Quenched free energy of a disordered directed polymer on three lanes

A directed path runs along three lanes, and at each step stays, with weight x, or moves to an adjacent lane. It then gains the weight u, v or w of the lane it is in. Steps are independently of type A with (u, v) = (5, 1) or B with (u, v) = (1, 5), equally likely, and x = 3 and w = 1 throughout. Bound γ = lim ⟨ln Z⟩/N = −βf per step.

Bounds are rounded outwards (lower ones down, upper ones up), as are the least and greatest ratios below. Gaps come from the printed numbers.

The state is the lane. From the old state (row) to the new (column), the transfer matrices are A = [15 1 0; 5 3 1; 0 1 3] and B = [3 5 0; 1 15 1; 0 5 3].

By Jensen, averaging Z itself bounds γ from above: (1/2)A + (1/2)B = [9 3 0; 3 9 1; 0 3 3] has the characteristic polynomial λ³ − 21λ² + 123λ − 189 and top eigenvalue 12.1681, so γ ≤ 2.4989. Multiplying each type's matrix by some c > 0 only adds ⟨ln c⟩ to γ, but can improve this annealed bound (Morita). Annealing shifts the types' frequencies to 0.482 and 0.518, and c = (15, 14) counters that. It gives [267 85 0; 89 255 29; 0 85 87]/2, with eigenvalue 176.3138, and subtracting (1/2) ln 15 + (1/2) ln 14 leaves γ ≤ 2.4988. Such weights on runs of 2, 3 and 4 steps give 2.4776, 2.47562 and 2.475353. From below, ln Z is convex in the entries' logarithms, so each entry may be replaced by its geometric mean: [6.70820 2.23607 0; 2.23607 6.70820 1; 0 2.23607 3] has eigenvalue 9.13396, and γ ≥ 2.2119.

End the product of matrices with the column e = (1, 3, 1), which doesn't change γ. A step M after the k steps W multiplies Z by a weighted mean of the ratios of WMe's components to We's, whatever came earlier. So the mean logarithms of the least and greatest ratio bound γ.
k = 0: Ae = (18, 15, 6): 5 to 18; Be = (18, 47, 18): 47/3 to 18. So (1/2) ln 5 + (1/2) ln(47/3) ≤ γ ≤ ln 18, or 2.180 ≤ γ ≤ 2.891.
k = 1: AAe = (285, 141, 33): 11/2 to 95/6; ABe = (317, 249, 101): 83/5 to 317/18; BAe = (129, 249, 93): 31/6 to 43/6; BBe = (289, 741, 289): 741/47 to 289/18. So (1/4) ln(11/2) + (1/4) ln(83/5) + (1/4) ln(31/6) + (1/4) ln(741/47) ≤ γ ≤ (1/4) ln(95/6) + (1/4) ln(317/18) + (1/4) ln(43/6) + (1/4) ln(289/18), or 2.228 ≤ γ ≤ 2.595.
k = 2: AAAe = (4416, 1881, 240): 80/11 to 1472/95; AABe = (5004, 2433, 552): 184/11 to 1668/95; ABAe = (2184, 1485, 528): 528/101 to 6.890; ABBe = (5076, 3957, 1608): 1319/83 to 16.013; BAAe = (1560, 2433, 804): 268/31 to 520/43; BABe = (2196, 4153, 1548): 516/31 to 732/43; BBAe = (1632, 3957, 1524): 5.273 to 96/17; BBBe = (4572, 11693, 4572): 15.780 to 15.821. The unrounded ratios give 2.326 ≤ γ ≤ 2.517.
k = 3: AAAAe = (68121, 27963, 2601): 867/80 to 15.426; AAABe = (77493, 32871, 4089): 1363/80 to 17.549; AABAe = (34245, 15903, 3069): 5.559 to 6.844; AABBe = (80097, 38859, 8781): 15.907 to 16.007; ABAAe = (25833, 15903, 4845): 9.176 to 11.829; ABABe = (37093, 24987, 8797): 16.660 to 16.984; ABBAe = (28437, 21555, 8529): 5.304 to 5.603; ABBBe = (80273, 62511, 25409): 15.797 to 15.815; BAAAe = (22653, 32871, 10125): 12.593 to 14.522; BAABe = (27177, 42051, 13821): 17.190 to 17.422; BABAe = (13977, 24987, 9009): 5.819 to 6.365; BABBe = (35013, 66039, 24609): 15.897 to 15.944; BBAAe = (16845, 38859, 14577): 9.564 to 10.322; BBABe = (27353, 66039, 25409): 16.672 to 1609/96; BBBAe = (24681, 62511, 24357): 5.327 to 5.399; BBBBe = (72181, 184539, 72181): 15.782 to 15.788. The unrounded ratios give 2.410 ≤ γ ≤ 2.490.

Gaps are relative to the plain annealed bound's excess over the last row's midpoint, 0.0236.
k | sequences | γ ≥ | γ ≤ | gap | time
3 | 16 | 2.410 | 2.490 | 339% | <0.01 s
4 | 32 | 2.449 | 2.481 | 136% | <0.01 s
5 | 64 | 2.465 | 2.478 | 55% | <0.01 s
6 | 128 | 2.4717 | 2.4761 | 19% | <0.01 s
7 | 256 | 2.4739 | 2.4756 | 7.2% | <0.01 s
8 | 512 | 2.47482 | 2.47541 | 2.5% | <0.01 s
10 | 2,048 | 2.475245 | 2.475324 | 0.33% | 0.01 s
12 | 8,192 | 2.475302 | 2.475313 | 0.047% | 0.05 s
14 | 32,768 | 2.4753100 | 2.4753115 | 0.0064% | 0.2 s
16 | 131,072 | 2.47531108 | 2.47531129 | 0.00089% | 0.8 s

The periodic chain AB = [46 90 1; 18 75 6; 1 30 10] grows at 2.3255 per step, below γ. Long pure stretches, with eigenvalues 15.4057 and 9 + √46, give 2.7468, above γ.